Certifying the spin gap of an open chain of 7 sites in the attractive Hubbard model

The seven sites have one orbital each, and the six bonds are 1–2–…–7. The Hamiltonian is H = −t Σ hᵢⱼ + U Σ nᵢ↑nᵢ↓, where hᵢⱼ = Σσ (c†ᵢσ cⱼσ + h.c.) hops along a bond. Here t = 1 and U = −2, so energies are in units of t.

For five electrons in this finite lattice model, E(S) is the lowest energy with total spin S. Which spin lies lowest, and by how much?

Bounds are rounded outwards (lower ones down, upper ones up). Gaps and percentages come from the rounded numbers.

The one-electron levels are ±1.848, ±1.414, ±0.765 and 0, so five free electrons leave an open shell, with one in the orbital at −0.765. Site by site, the frontier orbital is (0.46, 0.35, −0.19, −0.50, −0.19, 0.35, 0.46) at −0.765.

S | multiplets | free electrons | E(S) ≤ (numerical eigenvector)
1/2 | 490 | −7.29 | −9.454
3/2 | 224 | −5.88 | −7.206
5/2 | 21 | −3.26 | −3.261

The trial states suggest Δ = E(3/2) − E(1/2) ≈ 2.248, but a positive lower bound on Δ needs a lower bound on E(3/2) above −9.454. We minimize ⟨H⟩ over moments for which ⟨A†B⟩ is a positive semidefinite matrix, and verify the dual solution in interval arithmetic. The sector enters as ⟨A†Z⟩ = 0 for Z = Σnᵢ − 5 and the total Sᶻ − S and S⁺, which annihilate a multiplet's top state. Operators that lead to an impossible sector are set to annihilate the state. Moments are averaged over the symmetry (1↔7, 2↔6, 3↔5). Rung 0 draws A and B from 1, cᵢσ, nᵢ, nᵢ↑nᵢ↓, cᵢ↑cᵢ↓ and the spins Sᵢ, and each later rung adds a family, all together with adjoints, spin-rotated images and i ↔ j.

rung | added | moments | seconds | E(1/2) ≥ | E(3/2) ≥ | Δ ≥ | Δ ≤
0 | – | 159 and 159 | 0.1 | −11.290 | −7.876 | 1.578 | 4.084
1 | nᵢ↓cᵢ↑ on the 7 sites | 225 and 225 | 0.2 | −9.781 | −7.388 | 2.066 | 2.575
2 | c†ⱼ↓cᵢ↑cᵢ↓ on the 6 bonds | 402 and 402 | 0.3 | −9.676 | −7.320 | 2.134 | 2.470
3 | nᵢcⱼ↑ on the 6 bonds | 667 and 667 | 0.8 | −9.532 | −7.243 | 2.211 | 2.326
4 | c†c and cc on all 21 pairs (the D, Q and G conditions) | 1414 and 1414 | 7.0 | −9.481 | −7.207 | 2.247 | 2.275
5 | c†ₖ↓cᵢ↑cᵢ↓ on the 5 pairs i, k two bonds apart | 1617 and 1617 | 8.5 | −9.476 | −7.207 | 2.247 | 2.270

Rung 0 is the first to prove Δ > 0, and the last bracket is 1.0% as wide as the expected gap. For the other spins, a certified diagonalization gives E(5/2) ≥ −3.262. So the ground state is a doublet, and these bounds put every other spin at least 2.247 higher. Here the sectors are small enough for verified Cholesky factorizations of H − E. With the numerical eigenvectors they give −9.4546 ≤ E(1/2) ≤ −9.4545 and −7.2068 ≤ E(3/2) ≤ −7.2067, so 2.2477 ≤ Δ ≤ 2.2479. The differences of each rung's two lower bounds, 2.393, 2.356, 2.289, 2.274 and 2.269 from rung 1 on, are only estimates. At rung 5, a rotation-invariant mixture with only ⟨S²⟩ ≥ 15/4 has 718 moments and gives E(3/2) ≥ −7.744, a loss of 0.537. Keeping Sᶻ = 3/2 but dropping the condition on S⁺ gives −7.207, with no loss at these digits.

Some uncertified moments at rung 5, beside the symmetry-averaged trial states', are:

moment | S = 1/2, optimum | S = 1/2, trial | S = 3/2, optimum | S = 3/2, trial
⟨Sᶻ₁⟩ | 0.070 | 0.070 | 0.262 | 0.262
⟨Sᶻ₂⟩ | 0.074 | 0.073 | 0.203 | 0.203
⟨Sᶻ₃⟩ | 0.048 | 0.047 | 0.207 | 0.207
⟨Sᶻ₄⟩ | 0.116 | 0.120 | 0.156 | 0.156
⟨h₁₂⟩ | 1.164 | 1.175 | 0.966 | 0.966
⟨h₂₃⟩ | 1.200 | 1.206 | 0.812 | 0.812
⟨h₃₄⟩ | 1.064 | 1.062 | 1.070 | 1.070
electrons per orbital at −1.848 | 1.934 | 1.936 | 1.950 | 1.950
electrons per orbital at −1.414 | 1.899 | 1.911 | 1.008 | 1.008
electrons per orbital at −0.765 | 0.981 | 0.983 | 0.991 | 0.991
electrons per orbital at 0.000 | 0.067 | 0.056 | 0.979 | 0.979
electrons per orbital at 0.765 | 0.046 | 0.044 | 0.029 | 0.029

For other values of U the first rungs give these lower bounds on Δ.

U | E(1/2) ≤ | E(3/2) ≤ | difference | rung 1 | rung 2 | rung 3 | rung 4 | rung 5
−8 | −19.303 | −12.506 | 6.797 | 6.097 | 6.315 | 6.647 | 6.796 | 6.796
1 | −6.513 | −5.369 | 1.144 | 1.060 | 1.099 | 1.127 | 1.143 | 1.143
2 | −5.917 | −4.974 | 0.943 | 0.683 | 0.790 | 0.881 | 0.942 | 0.942
4 | −5.124 | −4.449 | 0.675 | 0.093 | 0.265 | 0.509 | 0.674 | 0.674
8 | −4.368 | −3.957 | 0.411 | −0.484 | −0.345 | 0.151 | 0.410 | 0.410
16 | −3.852 | −3.630 | 0.222 | −0.870 | −0.791 | −0.073 | 0.215 | 0.215